Weighted Anderson clusters for the spin-½ Heisenberg ladder with unequal diagonals

Each cell n ∈ ℤ has spins aₙ and bₙ of length ½ (ħ = 1), and

H = Σₙ [aₙ·aₙ₊₁ + bₙ·bₙ₊₁ + 1.5 aₙ·bₙ − 2 aₙ·bₙ₊₁ + 0.75 bₙ·aₙ₊₁].

Bound the ground-state energy per cell, e, by sharing each coupling among its copies in a finite cluster, equally and then optimally.

Gaps come from the printed, rounded bounds.

If the translates of K add up to H, then e is at least K's lowest level. All bounds are verified and rounded outwards. On the consecutive sites a₁, b₁, a₂, b₂ (written a₁…b₂), equal shares give

K = a₁·a₂ + b₁·b₂ + (3/4) (a₁·b₁ + a₂·b₂ + b₁·a₂) − 2 a₁·b₂.

For total spin 0, with a₁ + b₁ of length 0 or 1, the matrix is [[−9/8, −13√3/16], [−13√3/16, 0]]. The sectors of K begin at −(9 + 14√3)/16 ≈ −2.07804 for total spin 0 (2 multiplets), −1.1875 for 1 (3) and 0.5625 for 2 (1). So e ≥ −2.079.

On a₁…a₃, equal shares give

K = (1/2) (a₁·a₂ + a₂·a₃) + b₁·b₂ + (3/4) (a₁·b₁ + a₂·b₂) − 2 a₁·b₂ + (3/8) (b₁·a₂ + b₂·a₃).

The sectors of K begin at −1.9442 for total spin ½ (5 multiplets), −1.088 for 3/2 (4) and 0.5625 for 5/2 (1). So e ≥ −1.945.

The lowest multiplet has ⟨a₁·a₂⟩ = −0.45 and ⟨a₂·a₃⟩ = −0.27; ⟨a₁·b₁⟩ = −0.480 and ⟨a₂·b₂⟩ = −0.433; ⟨b₁·a₂⟩ = 0.21 and ⟨b₂·a₃⟩ = 0.09. To first order, moving part of a positive coupling to a copy with a higher mean raises the level. Optimizing and rounding gives

K = 0.5 a₁·a₂ + 0.5 a₂·a₃ + b₁·b₂ + 0.1 a₁·b₁ + 1.4 a₂·b₂ − 2 a₁·b₂ + 1.3 b₁·a₂ − 0.55 b₂·a₃.

The sectors of K begin at −1.846 for total spin ½, −1.832 for 3/2 and 0.5625 for 5/2. So e ≥ −1.846. This cluster's −1.845 in the table below uses the shares before rounding.

Matrix-product states of bond dimension χ give e ≤ −1.466 (χ = 2), −1.624 (χ = 4), −1.7016 (χ = 8) and −1.7020 (χ = 16 to 48). For 13 of the 21 clusters tried, picked by their results, the table has the lower bound with equal shares, that level's total spin, and the bound with optimized shares. A gap is the distance to −1.7020 as a fraction of |e| ≈ 1.7020.

cluster | spins | states | equal shares | total spin | gap | optimized | gap | time
a₁…b₂ | 4 | 16 | −2.079 | 0 | 22% | −2.079 | 22% | 0.01 s
a₁…a₃ | 5 | 32 | −1.945 | ½ | 14% | −1.845 | 8.4% | 0.03 s
b₁…a₄ | 6 | 64 | −1.791 | 1 | 5.2% | −1.781 | 4.6% | 0.02 s
a₁…a₄ | 7 | 128 | −1.824 | ½ | 7.2% | −1.764 | 3.6% | 0.04 s
a₁…b₄ | 8 | 256 | −1.829 | 0 | 7.5% | −1.724 | 1.3% | 0.2 s
a₁…a₅ | 9 | 512 | −1.787 | ½ | 5.0% | −1.718 | 0.94% | 0.4 s
a₁…b₅ | 10 | 1024 | −1.799 | 0 | 5.7% | −1.714 | 0.71% | 2 s
a₁…a₆ | 11 | 2048 | −1.767 | ½ | 3.8% | −1.7114 | 0.55% | 3 s
b₁…b₆ | 11 | 2048 | −1.767 | ½ | 3.8% | −1.7114 | 0.55% | 3 s
a₁…b₆ | 12 | 4096 | −1.780 | 0 | 4.6% | −1.7063 | 0.25% | 8 s
b₁…a₇ | 12 | 4096 | −1.735 | 0 | 1.9% | −1.7114 | 0.55% | 8 s
a₁…a₇ | 13 | 8192 | −1.755 | ½ | 3.1% | −1.7059 | 0.23% | 13 s
b₁…a₈ | 14 | 16384 | −1.727 | 1 | 1.5% | −1.7083 (unconverged) | 0.37% | 20 s

So −1.7059 ≤ e ≤ −1.7020. The lower bound comes from the row a₁…a₇, whose shares are listed below. Optimized, a₁…b₄ already beats the −1.727 of 14 spins with equal shares. On b₁…b₆ optimizing gains 0.0556. With the rest kept equal, reweighting aₙ·aₙ₊₁ and bₙ·bₙ₊₁ alone recovers 16% of the unrounded gain; aₙ·bₙ alone, 52%; aₙ·bₙ₊₁ alone, 2%; bₙ·aₙ₊₁ alone, 12% (separate gains need not add up).

On a₁…a₇, the rounded shares below, listed from left to right, prove e ≥ −1.7059. At the optimum, some state of the lowest level gives all copies of a term one mean. The means are uncertified.

term | copies' means at equal shares | new shares | common mean at the optimum | trial state
aₙ·aₙ₊₁ | −0.34, −0.33, −0.33, −0.31, −0.38, −0.23 | 0.09, 0.37, 0.26, 0.23, 0.04, 0.01 | −0.320 | −0.313
bₙ·bₙ₊₁ | −0.40, −0.32, −0.33, −0.32, −0.36 | 0.04, 0.24, 0.24, 0.37, 0.11 | −0.320 | −0.313
aₙ·bₙ | −0.58, −0.46, −0.48, −0.48, −0.45, −0.52 | −0.01, 0.27, 0.47, 0.49, 0.28, 0 | −0.496 | −0.500
aₙ·bₙ₊₁ | 0.24, 0.23, 0.23, 0.23, 0.24 | −0.28, −0.12, −1.11, −0.26, −0.23 | 0.229 | 0.228
bₙ·aₙ₊₁ | 0.21, 0.17, 0.18, 0.17, 0.18, 0.10 | 0.03, 0.23, 0.23, 0.26, 0, 0 | 0.182 | 0.173

Periodic rings have the uncertified energies per cell −1.7051 for 6 cells (inside [−1.7059, −1.7020]), −1.7007 for 7 (above) and −1.7026 for 8 (inside).

With coupling J on bₙ·aₙ₊₁, the cluster a₁…a₃ has these rounded best shares. The upper bounds use χ ≤ 16.

J | equal-share bound | shares of aₙ·aₙ₊₁ | aₙ·bₙ | bₙ·aₙ₊₁ | e ≥ | e ≤
0.375 | −2.007 | 0.5, 0.5 | 0.25, 1.25 | 1.25, −0.875 | −1.931 | −1.770
1.125 | −1.895 | 0.5, 0.5 | 0, 1.5 | 1.25, −0.125 | −1.778 | −1.641
1.5 | −1.867 | 0.35, 0.65 | −0.1, 1.6 | 1.25, 0.25 | −1.754 | −1.596
2.25 | −2.154 | 0.4, 0.6 | 0.4, 1.1 | 0.8, 1.45 | −2.042 | −1.856